Cutting phenazine into fragments: lower bounds in the Hubbard model

The molecule is C₁₂H₈N₂, with the SMILES c1ccc2nc3ccccc3nc2c1. Its 14 heavy atoms, numbered in that order, have one π orbital each, and the 16 bonds are 1–2–…–14, 1–14, 4–13 and 6–11. The Hamiltonian is H = −t Σ hᵢⱼ + Σ εᵢnᵢ + U Σ nᵢ↑nᵢ↓, where hᵢⱼ = Σσ (c†ᵢσ cⱼσ + h.c.) hops along a bond. Here t = 1 and U = 6, so energies are in units of t. The site energy εᵢ is −0.5 on nitrogens 5 and 12, and 0 elsewhere.

We bound E₀, the lowest energy of this finite lattice model with 14 π electrons, using interacting pieces of at most six atoms.

Bounds are rounded outwards (lower ones down, upper ones up, after a tiny safety margin that can shift even round values). Gaps and percentages come from the printed numbers.

From above, the best determinant found, which breaks spin symmetry with |n↑ − n↓| up to 0.89, gives −6.149 and a matrix-product state of bond dimension 200 gives E₀ ≤ −7.584, with a hopping energy of −12.2. For a lower bound, put xᵢ = nᵢ − 1 and qᵢ = xᵢ²/2. Since Σxᵢ = 0, the on-site terms equal 6Σqᵢ − 0.5x₅ − 0.5x₁₂ − 1, and any multiple μΣxᵢ can be subtracted. If H is cut into pieces, E₀ is at least the sum of their lowest eigenvalues, each taken over all electron numbers N and spins S (Anderson's bound).

Start with the connected triples. Each term is shared equally among those of the 22 pieces that contain it. Here μ = 0, which leaves a constant of −1. Like pieces share a row.

piece | how many | N, S | energy ≥
−(1/2)(h₁₂ + h₂₃) + 2(q₁ + q₂) + (3/2)q₃ | 4 | 3, 1/2 | −0.6500
−(1/2)h₁,₁₄ − (1/3)h₁₃,₁₄ + 2q₁ + (6/7)q₁₃ + (3/2)q₁₄ | 4 | 3, 1/2 | −0.5727
−(1/3)(h₃₄ + h₄₅) + 1.5q₃ + (6/7)q₄ + 1.2q₅ − 0.1x₅ | 4 | 3, 1/2 | −0.4645
−(1/3)h₃₄ − (1/4)h₄,₁₃ + (3/2)q₃ + (6/7)(q₄ + q₁₃) | 4 | 3, 1/2 | −0.3954
−(1/3)(h₄₅ + h₅₆) + (6/7)(q₄ + q₆) + 1.2q₅ − 0.1x₅ | 2 | 3, 1/2 | −0.4935
−(1/3)h₄₅ − 0.25h₄,₁₃ + (6/7)(q₄ + q₁₃) + 1.2q₅ − 0.1x₅ | 4 | 3, 1/2 | −0.4205

So E₀ ≥ −1 − 4×0.6500 − 4×0.5727 − 4×0.4645 − 4×0.3954 − 2×0.4935 − 4×0.4205 = −11.9994. The pieces' ground states disagree: ⟨h₃₄⟩ is 0.87 in {2, 3, 4} but 1.23 in {3, 4, 13} (the symmetry-averaged trial state has 0.68), and ⟨q₄⟩ is 0.052 in {2, 3, 4} but 0.122 in {4, 5, 13} (the trial state has 0.081). Moving a little of a term to the piece where it contributes the higher energy raises the sum.

The next table tunes the shares, then adds a free-electron piece that spans the whole graph (its minimum is −Σ|one-electron levels|), and then lets overlapping pieces trade terms Sᵢ·Sⱼ, xᵢxⱼ and longer hops that cancel in the sum. Each entry has its own tuned μ.

pieces | how many | atoms in each | equal | tuned | free piece | trades | gap/hopping energy | seconds
bonds | 16 | 2 | −18.35 | −18.28 | −15.55 | −15.55 | 65% | 0.6
stars (an atom and its neighbours) | 14 | 3–4 | −11.08 | −9.31 | −9.31 | −9.26 | 14% | 1.5
connected triples | 22 | 3 | −12.00 | −10.56 | −10.56 | −10.54 | 24% | 2.0
hexagons | 3 | 6 | −9.20 | −9.17 | −9.17 | −9.15 | 13% | 4.6
connected sets of four | 34 | 4 | −11.70 | −8.99 | −8.99 | −8.71 | 9.2% | 9.1
bonds with all their neighbours | 16 | 4–6 | −10.64 | −8.67 | −8.67 | −8.46 | 7.2% | 15

For the bonds with all their neighbours, the three steps remove 64%, 0% and 7% of the equal shares' gap. The connected sets of four end above the hexagons, although the latter have up to six atoms.

Here is a whole certificate on the bonds with all their neighbours, with the shares from the column “tuned” rounded. Here μ = −0.25, which leaves a constant of −1. Copies are images under the symmetries of H. A piece's slack is its mean in the symmetry-averaged trial state less its bound.

piece | copies | N, S | energy ≥ | slack
−0.2h₁₂ − 0.3h₂₃ − 0.1h₃₄ + 0.25q₁ + 1.8q₂ + 1.55q₃ − 0.05q₄ | 4 | 4, 0 | −0.301 | 0.038
−0.6h₁₂ − 0.35(h₁,₁₄ + h₂₃) + 3.6(q₁ + q₂) + 0.35(q₃ + q₁₄) + 0.25(x₁ + x₂) + 0.2(x₃ + x₁₄) | 2 | 4, 0 | −0.639 | 0.068
−0.35h₁,₁₄ − 0.3h₄,₁₃ − 0.4h₁₂,₁₃ − 0.65h₁₃,₁₄ + 0.35q₁ − 0.05q₄ + 0.75q₁₂ + 3.65q₁₃ + 3.8q₁₄ − 0.05x₁₂ + 0.05x₁₃ | 4 | 5, 1/2 | −0.798 | 0.117
−0.25h₃₄ − 0.45h₄₅ − 0.2h₄,₁₃ − 0.15h₅₆ + 0.3q₃ + 2.3q₄ + 2.25q₅ + 0.1q₁₃ + 0.05(x₃ + x₆ + x₁₃) + 0.1x₄ − 0.075x₅ | 4 | 4, 0 | −0.519 | 0.098
0.05(q₄ + q₁₃) | 2 | 2, 0 or 2, 1 | −0.001 | 0.009

So E₀ ≥ −1 − 4×0.301 − 2×0.639 − 4×0.798 − 4×0.519 − 2×0.001 = −8.752. The slacks of all copies add up to 1.166, which is this certificate's gap up to rounding, and 40% of that lies in the piece on {1, 4, 12, 13, 14} and its images. The best entry in the table of all the cuts gives −8.46 ≤ E₀ ≤ −7.584.